Checking a proposed bound for a cluster–Ising model on a star with four arms

Each site has a spin ½ with Pauli matrices X, Y, Z, and a string is a product of these. A bound on the lowest eigenvalue E₀ is claimed by adding the numbered lines. Is the proof sound, and is the claim true?
  (a) H = −X₁Z₂Z₃Z₄Z₅ − 2Z₁X₂ − 2Z₁X₃ − 2Z₁X₄ − 2Z₁X₅ − Z₁Z₂ − Z₁Z₃ − Z₁Z₄ − Z₁Z₅
    (1) −2Z₁X₂ − Z₁Z₂ − X₁Z₂Z₃Z₄Z₅ ≥ −√6, as these anticommute
    (2) −2Z₁X₃ − Z₁Z₃ ≥ −√5, as these anticommute
    (3) −2Z₁X₄ − Z₁Z₄ ≥ −√5, as these anticommute
    (4) −2Z₁X₅ − Z₁Z₅ ≥ −√5, as these anticommute
    Claim: E₀ ≥ −3√5 − √6
  (b) H = −X₁Z₂Z₃Z₄Z₅ − Z₁X₂ − Z₁X₃ − Z₁X₄ − Z₁X₅ + 3Z₁Z₂ + 3Z₁Z₃ + 3Z₁Z₄ + 3Z₁Z₅
    (1) −Z₁X₂ ≥ −1
    (2) 3Z₁Z₂ − X₁Z₂Z₃Z₄Z₅ ≥ −√10, as these anticommute
    (3) −Z₁X₃ + 3Z₁Z₃ ≥ −√10, as these anticommute
    (4) −Z₁X₄ + 3Z₁Z₄ ≥ −√10, as these anticommute
    (5) −Z₁X₅ + 3Z₁Z₅ ≥ −√10, as these anticommute
    Claim: E₀ ≥ −1 − 4√10
  (c) H = −3X₁Z₂Z₃Z₄Z₅ − 2Z₁X₂ − 2Z₁X₃ − 2Z₁X₄ − 2Z₁X₅ − 4Z₁Z₂ − 4Z₁Z₃ − 4Z₁Z₄ − 4Z₁Z₅
    (1) −2Z₁X₂ ≥ −2
    (2) −4Z₁Z₂ − 3X₁Z₂Z₃Z₄Z₅ ≥ −5, as these anticommute
    (3) −2Z₁X₃ − 4Z₁Z₃ ≥ −2√5, as these anticommute
    (4) −2Z₁X₄ − 4Z₁Z₄ ≥ −2√5, as these anticommute
    (5) −2Z₁X₅ − 4Z₁Z₅ ≥ −2√5, as these anticommute
    Claim: E₀ ≥ −7 − 6√5

Proved bounds are rounded outwards (lower ones down, upper ones up). Percentages come from the rounded numbers as printed.

(a) Line by line:
(1) Z₁X₂ and X₁Z₂Z₃Z₄Z₅ commute, and leave the cross term 2(−2Z₁X₂)(−X₁Z₂Z₃Z₄Z₅) = 4Y₁Y₂Z₃Z₄Z₅. The square is 6 + 4Y₁Y₂Z₃Z₄Z₅, so the minimum is −√10, not −√6.
(2) (−2Z₁X₃ − Z₁Z₃)² = 5, so the minimum is −√5.
(3) (−2Z₁X₄ − Z₁Z₄)² = 5, so the minimum is −√5.
(4) (−2Z₁X₅ − Z₁Z₅)² = 5, so the minimum is −√5.
The left sides add up to H. With line (1) corrected, the argument proves only E₀ ≥ −√10 − √5 − √5 − √5 = −3√5 − √10 ≥ −9.8705, against the claimed −3√5 − √6 ≈ −9.1577.

For an upper bound, start from the state with Z₁X₂ = Z₁X₃ = Z₁X₄ = Z₁X₅ = X₁Z₂Z₃Z₄Z₅ = 1. With c = cos θ and s = sin θ, U = exp(iθG/2) has U†PU = cP + i·sPG if P anticommutes with G. Apply U in turn for
  G = Y₂, c₁ = 24/25, s₁ = 7/25
  G = Y₅, c₂ = 24/25, s₂ = 7/25
  G = Y₄, c₃ = 24/25, s₃ = 7/25
  G = Y₃, c₄ = 24/25, s₄ = 7/25
Only products of the fixed strings have nonzero means in the starting state, so ⟨X₁Z₂Z₃Z₄Z₅⟩ = c₁c₂c₃c₄ = 331776/390625, ⟨Z₁X₂⟩ = c₁ = 24/25, ⟨Z₁X₃⟩ = c₄ = 24/25, ⟨Z₁X₄⟩ = c₃ = 24/25, ⟨Z₁X₅⟩ = c₂ = 24/25, ⟨Z₁Z₂⟩ = s₁ = 7/25, ⟨Z₁Z₃⟩ = s₄ = 7/25, ⟨Z₁Z₄⟩ = s₃ = 7/25, ⟨Z₁Z₅⟩ = s₂ = 7/25. This gives ⟨H⟩ = −331776/390625 − 2·(24/25) − 2·(24/25) − 2·(24/25) − 2·(24/25) − 7/25 − 7/25 − 7/25 − 7/25 ≤ −9.6493. That is below the claimed bound, so the claim is false.

Hence −9.8705 ≤ E₀ ≤ −9.6493, a gap of 2.3% of the trial energy's depth below the spectrum's mean (at 0). Numerically (uncertified) E₀ ≈ −9.6727, so the lower bound has 89% of the slack.

(b) Line by line:
(1) (−Z₁X₂)² = 1, so the minimum is −1.
(2) (3Z₁Z₂ − X₁Z₂Z₃Z₄Z₅)² = 10, so the minimum is −√10.
(3) (−Z₁X₃ + 3Z₁Z₃)² = 10, so the minimum is −√10.
(4) (−Z₁X₄ + 3Z₁Z₄)² = 10, so the minimum is −√10.
(5) (−Z₁X₅ + 3Z₁Z₅)² = 10, so the minimum is −√10.
The left sides add up to H. So the proof is sound, and E₀ ≥ −1 − 4√10 ≥ −13.6492.

For an upper bound, take these blocks side by side (unnormalized, with Z = 1 on ↑):
  |↑↑↓⟩ + |↑↓↑⟩ + 6|↑↓↓⟩ on sites 1, 2 and 3, with ⟨Z₁⟩ = 1, ⟨Z₁X₂⟩ = ⟨Z₁X₃⟩ = 6/19, ⟨Z₁Z₂⟩ = ⟨Z₁Z₃⟩ = −18/19, ⟨X₁Z₂Z₃⟩ = 0
  |↑↓⟩ + |↓↑⟩ + 6|↓↓⟩ on sites 4 and 5, with ⟨X₄⟩ = ⟨X₅⟩ = 6/19, ⟨Z₄⟩ = ⟨Z₅⟩ = −18/19, ⟨Z₄Z₅⟩ = 17/19
A term's mean is the product of its parts' means in the blocks. This gives ⟨H⟩ = −6/19 − 6/19 − 6/19 − 6/19 + 3·(−18/19) + 3·(−18/19) + 3·(−18/19) + 3·(−18/19) = −240/19 ≤ −12.6315.

Hence −13.6492 ≤ E₀ ≤ −12.6315, a gap of 8.1% of the trial energy's depth below the spectrum's mean (at 0). Numerically E₀ ≈ −12.7048, so the lower bound has 93% of the slack.

(c) Line by line:
(1) (−2Z₁X₂)² = 4, so the minimum is −2.
(2) (−4Z₁Z₂ − 3X₁Z₂Z₃Z₄Z₅)² = 25, so the minimum is −5.
(3) (−2Z₁X₃ − 4Z₁Z₃)² = 20, so the minimum is −2√5.
(4) (−2Z₁X₄ − 4Z₁Z₄)² = 20, so the minimum is −2√5.
(5) (−2Z₁X₅ − 4Z₁Z₅)² = 20, so the minimum is −2√5.
The left sides add up to H. So the proof is sound, and E₀ ≥ −7 − 6√5 ≥ −20.4165.

For an upper bound, take these blocks side by side:
  |↑⟩ on site 1, with ⟨X₁⟩ = 0, ⟨Z₁⟩ = 1
  4|↑⟩ + |↓⟩ on site 2, with ⟨X₂⟩ = 8/17, ⟨Z₂⟩ = 15/17
  4|↑⟩ + |↓⟩ on site 3, with ⟨X₃⟩ = 8/17, ⟨Z₃⟩ = 15/17
  4|↑⟩ + |↓⟩ on site 4, with ⟨X₄⟩ = 8/17, ⟨Z₄⟩ = 15/17
  4|↑⟩ + |↓⟩ on site 5, with ⟨X₅⟩ = 8/17, ⟨Z₅⟩ = 15/17
This gives ⟨H⟩ = −2·(8/17) − 2·(8/17) − 2·(8/17) − 2·(8/17) − 4·(15/17) − 4·(15/17) − 4·(15/17) − 4·(15/17) = −304/17 ≤ −17.8823.

Hence −20.4165 ≤ E₀ ≤ −17.8823, a gap of 14% of the trial energy's depth below the spectrum's mean (at 0). Numerically E₀ ≈ −18.3510, so the lower bound has 82% of the slack.